Four protons and five neutrons in the 0d5/2 shell with pairing and a quadrupole force: bounds on the lowest I = 7/2, T = 1/2 level

Four protons and five neutrons occupy one j = 5/2 orbit, a finite basis of 12 states, as in the simplest model of ²⁵Mg on a ¹⁶O core. In MeV,
H = −3 n₀ − 0.66 n₁ − 0.1 n₂ + 0.41 n₃ + 0.5 n₄ − 0.36 n₅,
where n_J counts the pairs of angular momentum J = 0, …, 5 (isospin 1 for even J, 0 for odd). The pair energies are those of a quadrupole–quadrupole attraction, rounded, with a further 2 MeV of attraction for J = 0. Bound E, the lowest of the two levels with total spin I = 7/2 and isospin T = 1/2.

After allowing for any numerical error, bounds are rounded outwards (lower ones down, upper ones up). Gaps and percentages come from the printed numbers.

⟨H⟩ depends only on the mean n_J ≥ 0, so minimizing it under any conditions that every state obeys bounds E from below. There are 9·8/2 = 36 pairs, so E ≥ 36·(−3) = −108. Written as a sum over pairs, T² fixes Y = n₀ + n₂ + n₄ at T(T + 1)/2 + 3·9·7/8 = 24. Likewise I² fixes X = 2 n₁ + 6 n₂ + 12 n₃ + 20 n₄ + 30 n₅ at I(I + 1) + 9·7·j(j + 1) = 63/4 + 2205/4 = 567. These sum rules give −40.095, at n₀ = 273/20, n₄ = 207/20 and n₅ = 12.

The square of the rank-k multipole operator (k = 2, …, 5) can't be negative. Recoupled into pairs, it is G_k = 9 + 2 Σ R_k(J) n_J ≥ 0, with R_k(J) = −6(−1)^J{5/2 5/2 J; 5/2 5/2 k} (a 6j symbol). The isovector one (k ≥ 1) is G′_k = 27 + 2 (Σ_(J even) − 3 Σ_(J odd)) R_k(J) n_J ≥ 0. The three holes form pairs too. In a channel of w = 2J + 1 (singlet) or 3(2J + 1) (triplet) states, reordering the operators counts h_J = n_J + w(1 − 2·9/12) ≥ 0 of them, so n₀ ≥ 3/2, n₁ ≥ 3/2, n₂ ≥ 15/2, n₃ ≥ 7/2, n₄ ≥ 27/2 and n₅ ≥ 11/2. The SO(5) quasi-spin Casimir gives n₀ = [(9 − v)(9 − v)/4 + t(t + 1) − 3/4]/6 at seniority v and reduced isospin t. State counting allows (v, t) = (3, 1/2), so n₀ = 3/2.

Of these 16 inequalities the minimum violates ten. Each step imposes the violated one that raises the bound most. Only the closest runners-up are named.
1. Imposing n₀ ≤ 3/2 gives E ≥ −7.985, at n₀ = 3/2, n₂ = 243/14, n₄ = 36/7 and n₅ = 12. In its place, G₅ (which was −19) would give −19.360, G₃ (which was −25) would give −21.738 and G′₁ (which was −49) would give −22.568.
2. G₄ = 9 + (42 n₀ − 6 n₁ − 21 n₂ + 19 n₃ − 7 n₄ + n₅)/21 is −6.5 there. Imposing G₄ ≥ 0 gives E ≥ −2.140, at n₀ = 3/2, n₂ = 699/56, n₃ = 91/24, n₄ = 561/56 and n₅ = 197/24. In its place, n₃ ≥ 7/2 would give −2.590, n₄ ≥ 27/2 would give −4.224 and G′₁ (which was −49) would give −4.556.
3. Imposing n₄ ≥ 27/2 gives E ≥ −2.138, at n₀ = 3/2, n₁ = 39/14, n₂ = 9, n₃ = 13/6, n₄ = 27/2 and n₅ = 148/21. In its place, G′₁ (which was −18) would give −2.138.
4. Imposing n₃ ≥ 7/2 gives E ≥ −0.854, at n₀ = 3/2, n₁ = 27/14, n₂ = 9, n₃ = 7/2, n₄ = 27/2 and n₅ = 46/7. In its place, G′₂ (which was −2.4) would give −1.738.
Now all 16 hold, and G₄ is no longer tight. The linear program's multipliers give a certificate, in which no term after the first is negative in this sector. Using Σ n_J = 36,
H = −239/280 + (397/140) (3/2 − n₀) + (9/20) h₄ + (337/350) h₃ + (181/350) (Y − 24) + (3/280) (X − 567) ≥ −239/280.
Leaving out one group at a time, the linear program falls to −5.108 without seniority and to −2.138 without the hole pairs, and can spare the G′_k, the even-rank G_k or the odd-rank G_k.

Trial states in this sector bound E from above. The best I = 7/2, T = 1/2 vector in 6 determinants (10 ms), with n_J ≈ 1.50, 2.00, 8.78, 3.55, 13.72, 6.44, gives E ≤ −0.703. (A state of greatest G₂ does as well, to three decimals.) The best vector's excess of 0.151 MeV over −0.854 comes from the certificate's terms (multiplier times value in the unrounded state), led by (9/20)·0.217 for h₄ (65%) and (337/350)·0.0547 for h₃ (35%).

For O of the form a†a†a† (T1) or a†a†a (T2), the three-body terms of O†O + OO† ≥ 0 cancel, which leaves 25 matrix conditions on the n_J, of size ≤ 6. Step 4 satisfies them all, so they gain nothing.
conditions | E ≥ | gap | time
sum rules | −40.095 | 1125% | <1 ms
linear program | −0.854 | 4.3% | 2 ms
+ T1 | −0.854 | 4.3% | 20 ms
+ T2 | −0.854 | 4.3% | 40 ms
Gaps to the upper bound are shares of the 3.5 MeV spread of the pair energies. So −0.854 ≤ E ≤ −0.703 MeV.

Nearby spins have these numbers of levels, two lower bounds and upper bound.
I | levels | linear program | + T1, T2 | E ≤
1/2 | 1 | −1.02 | −1.02 | 0.44
3/2 | 1 | −0.99 | −0.99 | −0.21
5/2 | 2 | −4.24 | −4.24 | −3.82
7/2 | 2 | −0.86 | −0.86 | −0.70
9/2 | 1 | −0.76 | −0.73 | −0.21
11/2 | 1 | −0.39 | −0.35 | 0.74
13/2 | 1 | 0.17 | 0.17 | 0.18
The lowest T = 1/2 level lies at or below −3.82. Run on all 7 possible spins, the linear program proves that it has I = 5/2, the least bound among the rest being −1.02 at I = 1/2.